The occupation of 3b₁ in ClO₂⁺ from energy bounds alone

ClO₂⁺ lies in the yz plane, with z pointing from Cl along the bisector of its two equal bonds. It has Cl–O = 1.45 Å and ∠OClO = 121°. Ĥ is the Coulomb Hamiltonian of 14 electrons (18 more are frozen) in 10 orbitals: 6a₁² 7a₁² 4b₂² 2b₁² 5b₂² 8a₁² 1a₂² of Hartree–Fock (RHF) in cc-pVDZ, and the 3 virtual combinations closest to the STO-3G space. Its rounded integrals define a finite-basis problem, not the continuum one. Energies are in mEh, with totals counted from E(RHF) = −608.546 Eh. The Fock levels are 6a₁ −1333 (55% on O), 7a₁ −1083 (55% on O), 4b₂ −1070 (79% on O), 2b₁ −1056 (63% on Cl), 5b₂ −882 (100% on O), 8a₁ −865 (82% on O), 1a₂ −821 (100% on O), 3b₁ −341 (63% on O), 9a₁ −28 (56% on O) and 6b₂ 84 (55% on Cl). Percentages are uncertified weights of orbitals on sets of like atoms and, below, of vectors in excitations i → a of the RHF determinant (only the largest are listed).

ψ is the lowest of 1294 ¹A₁ states (in C₂v), and A is the occupation of 3b₁, the number of electrons in that orbital. Operators are projected on these states. Enclose ⟨A⟩ in ψ from the concavity of the lowest energy of Ĥ + λA, using a sharp floor under the second level and these trial states, found anew at each λ in fixed orbitals: configuration interaction truncated by excitation rank. Bounds are rounded outwards. Widths are taken from the printed bounds; other table entries, intermediate steps and diagnostics use unrounded values.

As exceptions, the worked example's bounds on ⟨A⟩, its δ, each λ* and ratios quoted in the text come from the printed numbers. The Ritz bound U is rounded up, and Temple's L down.

The RHF value is 0. A's spectrum lies between A₋ = 0 and A₊ = 2. With ψ as a trial state, the lowest ¹A₁ level of Ĥ + λA obeys E₀(λ) ≤ E₀(0) + λ⟨A⟩. So ⟨A⟩ is enclosed by a Ritz bound U ≥ E₀(0) and Temple's L = E − σ²/(β − E) ≤ E₀(±λ), where E and σ are a trial state's mean energy and spread. β is the second level (at λ = 0, 48% 8a₁² → 3b₁²) rounded down, and is proved by an untimed Cholesky factorization after lifting the lowest state. λ is in mEh.

CISDTQ (785 functions) has U = −168.2. At λ = 200, L = −141.80 − 48.347²/(233 + 141.80) ≈ −148.1, so ⟨A⟩ ≥ (−148.1 + 168.2)/200 ≈ 0.10. At λ = −50, L = −179.43 − 61.031²/(4 + 179.43) ≈ −199.8, so ⟨A⟩ ≤ (−168.2 + 199.8)/50 ≈ 0.64.
λ | E | σ | β | L | ⟨A⟩
−200 | −294.2 | 53.9 | −266 | −397.1 | ≤ 1.15
−100 | −195.3 | 64.7 | −96 | −237.5 | ≤ 0.70
−50 | −179.4 | 61.0 | 4 | −199.8 | ≤ 0.64
−20 | −172.3 | 59.0 | 64 | −187.1 | ≤ 0.95
0 | −168.3 | 57.8 | 103 | −180.6 | –
50 | −159.7 | 55.0 | 202 | −168.1 | ≥ 0.00
100 | −152.7 | 52.5 | 221 | −160.2 | ≥ 0.08
200 | −141.8 | 48.3 | 233 | −148.1 | ≥ 0.10
500 | −120.8 | 39.7 | 258 | −125.0 | ≥ 0.08
1000 | −101.6 | 31.5 | 279 | −104.2 | ≥ 0.06

Summed over excited states, the uncertified curvature −E₀″(0) is χ = 2×0.303²/320 (43% 1a₂² → 3b₁²) + 2×0.0981²/513 (25% 5b₂ 1a₂ → 3b₁ 9a₁) + 2×0.137²/819 (27% 2b₁² → 3b₁²) + 2×0.177²/1007 (12% 4b₂ 1a₂ → 3b₁ 9a₁) + … ≈ 0.00102. If the uncertainty δ = U − L(0) = 12.4 and χ stayed constant, ±λ would give a width of 2δ/λ + χλ, which is least, 0.32, at λ* = √(24.8/0.00102) ≈ 160. At the two best λ, though, E − L is 6.2 and 20. Of the actual 0.54, rounding aside, about 77% comes from the errors of L, 17% from curvature and the rest from the error of U.

For each trial space, trying round λ in a range set by λ*, the excitation gap and A's spread, and with the width in units of 0.196, the distance from RHF's 0 to the uncertified true 0.196:
trial | dimension | ms each | δ | λ* | best λ tried | lower | upper | width
RHF | 1 | <0.1 | 2200 | 2100 | 1000, −20 | A₋ | A₊ | 10
CISD | 74 | 0.6 | 190 | 610 | ±1000 | A₋ | A₊ | 10
CISDT | 308 | 4 | 69 | 370 | ±1000 | 0.0 | A₊ | 10
CISDTQ | 785 | 47 | 12 | 160 | 200, −50 | 0.10 | 0.64 | 2.8
CISDTQ5 | 1155 | 150 | 0.77 | 39 | ±50 | 0.163 | 0.253 | 0.46

From CISDTQ to CISDTQ5, δ shrinks 16-fold and the width 6.0-fold. The largest changes of occupation from RHF are 5b₂ −0.038, 1a₂ −0.162, 3b₁ +0.196, 9a₁ +0.068 and 6b₂ +0.046 (uncertified).

Varying Cl–O, with new orbitals but λ kept near its best value above, CISDTQ5 gives:
Cl–O | RHF value | β − U | δ | λ | lower | upper
1.30 Å | 0 | 426 | 0.12 | ±20 | 0.094 | 0.115
1.45 Å | 0 | 272 | 0.77 | ±50 | 0.163 | 0.253
1.70 Å | 0 | 116 | 9.7 | 100, −50 | 0.31 | 1.18
2.00 Å | 0 | 41 | 37 | 100, −200 | 0.5 | 2.0
2.30 Å | 0 | 14 | 24 | 100, −200 | 0.7 | 2.0

So ⟨A⟩ rises at each step up to 1.70 Å.